Moment hierarchy for the spin-2 Heisenberg model on a partly triangle-decorated Shastry–Sutherland lattice, J = (1, 1, 1, 1)

Spins 2 sit on the infinite Shastry–Sutherland lattice with an extra site joined to both ends of each bond of one kind. Its 2D cell has twelve sites (A1 to A4, B1 to B8), and A2(0,1) is A2 shifted by (0,1) cells. Each cell's 26 bonds form four symmetry classes:
class 1, J₁ = 1: A1–A2, A1–A2(0,1), A1–A4, A1–A4(−1,0), A2–A3, A2–A3(−1,0), A3–A4, A3–A4(0,−1) (original bonds, making a connected net)
class 2, J₂ = 1: A1–B3(−1,0), A1–B8(0,1), A2–B1, A2–B4, A3–B2, A3–B5, A4–B6, A4–B7 (making three-site paths)
class 3, J₃ = 1: A1–B1, A1–B6, A2–B2(−1,0), A2–B8, A3–B4, A3–B7, A4–B3, A4–B5(0,1) (making three-site paths)
class 4, J₄ = 1: A1–A3(−1,1), A2–A4 (original bonds, making dimers)
H = Σ J Sᵢ·Sⱼ counts each bond once, with ħ = 1. Bound the ground-state energy per site, e.

Bounds and proved ranges are rounded outwards (lower ends down, upper ends up). Gaps and percentages come from the printed numbers.

Let c₁, c₂, c₃, c₄ be the means of ⟨S·S⟩ over each class. Then e = (2/3)c₁ + (2/3)c₂ + (2/3)c₃ + (1/6)c₄. Squares give a first bound. Their four-spin terms cancel by S×S = iS, and an unbonded pair is given its extreme S·S.
Let S be A1's spin, and L₁ the sum over A2, A2(0,1), A4, A4(−1,0), L₂ the sum over B3(−1,0), B8(0,1), L₃ the sum over B1, B6 and L₄ the spin of A3(−1,1). For U = −3.7 S − 0.4 L₁ − 0.1 L₂ − 0.1 L₃ − 1.7 L₄ + iS×(0.2 L₁ + L₄) and V = 7.7 + S·(0.2 L₁ + L₄),
  0 ≤ U†·U + V² = 141.43 + 7.32 S·L₁ + 0.74 S·L₂ + 0.74 S·L₃ + 30.98 S·L₄ + 0.4 L₁² + 0.08 L₁·L₂ + 0.08 L₁·L₃ + 3.76 L₁·L₄ + 0.01 L₂² + 0.02 L₂·L₃ + 0.34 L₂·L₄ + 0.01 L₃² + 0.34 L₃·L₄ + 8.89 L₄².
On average S·L₁ = 4c₁, S·L₂ = 2c₂, S·L₃ = 2c₃, S·L₄ = c₄, L₁² ≤ 64 + 2c₄, L₁·L₂ ≤ 24 + 2c₃, L₁·L₃ ≤ 24 + 2c₂, L₁·L₄ ≤ 8 + 2c₁, L₂² ≤ 20, L₂·L₃ ≤ 16, L₂·L₄ ≤ 8, L₃² ≤ 20, L₃·L₄ ≤ 8 and L₄² = 6, so 36.8 c₁ + 1.64 c₂ + 1.64 c₃ + 31.78 c₄ ≥ −260.45.
Let S be B1's spin, and L₂ the spin of A2 and L₃ the spin of A1. For U = −3.3 S − 2L₂ − 2L₃ + iS×(L₂ + L₃) and V = 6.5 + S·(L₂ + L₃),
  0 ≤ U†·U + V² = 107.59 + 27.8 S·L₂ + 27.8 S·L₃ + 10L₂² + 20L₂·L₃ + 10L₃².
On average S·L₂ = c₂, S·L₃ = c₃, L₂² = 6, L₂·L₃ = c₁ and L₃² = 6, so 20c₁ + 27.8 c₂ + 27.8 c₃ ≥ −227.59.
Multiplying by 0.005244 and 0.02367 and adding gives e ≥ −6.75286 + R, with the remainder R = 0.00029 c₁ + 0.00005 c₂ + 0.00005 c₃ + 0.00002 c₄ (rounded away from zero). Since c₁ ≥ −6, c₂ ≥ −6, c₃ ≥ −6 and c₄ ≥ −6, R ≥ −0.00246. So e ≥ −6.7554.

Any state bounds e from above. These repeat a unit along the given cell vectors, perhaps with commuting or disjoint gates on top, so that interval arithmetic can evaluate them on the infinite lattice.
optimized unit | repeated by | e ≤
24 unentangled spins | (1,0) (0,2) | −4.5087
24 spins with 52 commuting gates exp(−iθSᶻSᶻ), one a bond, in local axes | (1,0) (0,2) | −4.8957
three 6-site and six 1-site clusters | (1,0) (0,2) | −4.6999
three 6-site and six 1-site clusters joined by eight 2-site gates | (1,0) (0,2) | −4.8125

The matrix ⟨P†Q⟩ over any list of operators is positive semidefinite in every state. A ground state averaged over symmetries keeps its energy, so entries can be equated under translations and 8 point operations, and many vanish or coincide by spin symmetries and time reversal. Optimizing over the remaining entries, or moments, is a semidefinite program, whose dual certificate is verified in interval arithmetic. Lists are centred on A1 and B1, with 1 included, and reach is the sum of an operator's sites' distances from the centre, in bonds. For example, with A1, A2, B3(−1,0) as sites 0 to 2, the matrix's real part, summed over components, includes
P \ Q | S₀ | S₁ | S₂ | iS₀×S₁ | iS₀×S₂
S₀ | 6 | c₁ | c₂ | −c₁ | −c₂
S₁ | c₁ | 6 | ⟨S₁·S₂⟩ | c₁ | 0
S₂ | c₂ | ⟨S₁·S₂⟩ | 6 | 0 | c₂
iS₀×S₁ | −c₁ | c₁ | 0 | 36 − c₁ − ⟨(S₀·S₁)²⟩ | 6⟨S₁·S₂⟩ − Re⟨(S₀·S₁)(S₀·S₂)⟩
iS₀×S₂ | −c₂ | 0 | c₂ | 6⟨S₁·S₂⟩ − Re⟨(S₀·S₁)(S₀·S₂)⟩ | 36 − c₂ − ⟨(S₀·S₂)²⟩

rung | operators added (how many at each centre) | moments | e ≥ | relative gap to −4.8957 | uncertified c₁, c₂, c₃, c₄ | seconds
1 | Sᵢ to reach 1 (10+3) | 19 | −6.7798 | 38% | −1.24, −3.78, −3.78, −5.49 | <0.1
2 | Sᵢ·Sⱼ on bonds to reach 2 (16+3) | 76 | −6.7798 | 38% | −1.24, −3.78, −3.78, −5.49 | <0.1
3 | Sᵢ×Sⱼ on bonds to reach 2 (16+3) | 135 | −5.5930 | 14% | −1.20, −3.03, −3.19, −3.89 | <0.1
4 | rank-2 SᵢSⱼ on bonds to reach 2 (16+3) | 135 | −5.5930 | 14% | −1.20, −3.03, −3.19, −3.89 | <0.1
5 | three-spin products to reach 2 (144+4) | 1310 | −5.3064 | 8.4% | −0.89, −3.04, −3.07, −3.83 | 2
6 | Sᵢ to reach 2 (35+16); Sᵢ×Sⱼ on bonds to reach 4 (67+28); products of spins two steps apart to reach 2 (162+39) | 4472 | −5.1947 | 6.1% | −0.75, −3.03, −3.07, −3.79 | 40
Rank 2 is the symmetric traceless part of the tensor product, and pairs two steps apart get all three products. Three-spin products live on connected triples, as Sᵢ(Sⱼ·Sₖ) and Sᵢ·(Sⱼ×Sₖ).

Starting from rung 5's −5.3064, each group of operators is either dropped or extended by one shell, and the extensions' gains were used to choose rung 6:
operators | e ≥ if dropped | next reach (how many) | moments | e ≥ if extended
Sᵢ | −5.4338 | 2 (35+16) | 2448 | −5.2820
Sᵢ·Sⱼ on bonds | −5.3954 | 3 (46+17) | 1578 | −5.3017
Sᵢ×Sⱼ on bonds | −6.0019 | 3 (46+17) | 1709 | −5.2626
rank-2 SᵢSⱼ on bonds | −5.3064 | 3 (46+17) | 1840 | −5.3064
products of spins two steps apart | absent | 2 (162+39) | 2672 | −5.2369
three-spin products | −5.5930 | not run | – | –
Dropping Sᵢ×Sⱼ on bonds costs most, 0.6955 or 169% of that rung's gap. Of the extensions that were run, that of products of spins two steps apart gains most, 0.0695 or 17% of that rung's gap.

Rung 6 raises the −6.7554 worked out above to −5.1947, with a separate certificate that isn't printed. So −5.1947 ≤ e ≤ −4.8957, which is 0.3870 to 0.6860 below the unentangled state's −4.5087. Minimizing and maximizing a mean under rung 5 and e ≤ −4.8957 bounds it too.
symmetry-averaged mean | rung 6, uncertified | best trial state | proved range
c₁ | −0.747 | −0.518 | −2.678 to 0.974
c₂ | −3.030 | −2.934 | −4.564 to −0.781
c₃ | −3.068 | −2.927 | not run
c₄ | −3.787 | −3.859 | −5.307 to −0.392
S·S on A1–B2(−1,1) (2 steps) | 3.184 | not run | ≥ 0.308
S·S on A1–B2(−1,0) (2 steps) | 0.537 | not run | ≥ −4.388
S·S on A1–B4(−1,0) (3 steps) | −0.535 | not run | not run
S·S on A1–B1(−1,0) (3 steps) | −0.552 | not run | not run
S·S on A1–B3(0,−1) (4 steps) | 1.524 | not run | not run

At other values of the spin S, rung 5 and a state with commuting gates, its repeating unit and angles chosen afresh for each row, give these bounds, beside the rung's uncertified means, all divided by S²:
S | e/S² ≥ | e/S² ≤ | relative gap | c₁ | c₂ | c₃ | c₄ | S·S on A1–B2(−1,1)
1/2 | −1.8267 | −1.5540 | 18% | −0.24 | −1.11 | −1.11 | −1.08 | 0.71
1 | −1.5320 | −1.3278 | 15% | −0.25 | −0.90 | −0.91 | −0.96 | 0.79
3/2 | −1.3953 | −1.2592 | 11% | −0.23 | −0.80 | −0.82 | −0.96 | 0.82
5/2 | −1.2855 | −1.2038 | 6.8% | −0.22 | −0.73 | −0.74 | −0.95 | 0.85
3 | −1.2583 | −1.1906 | 5.7% | −0.21 | −0.72 | −0.72 | −0.95 | 0.85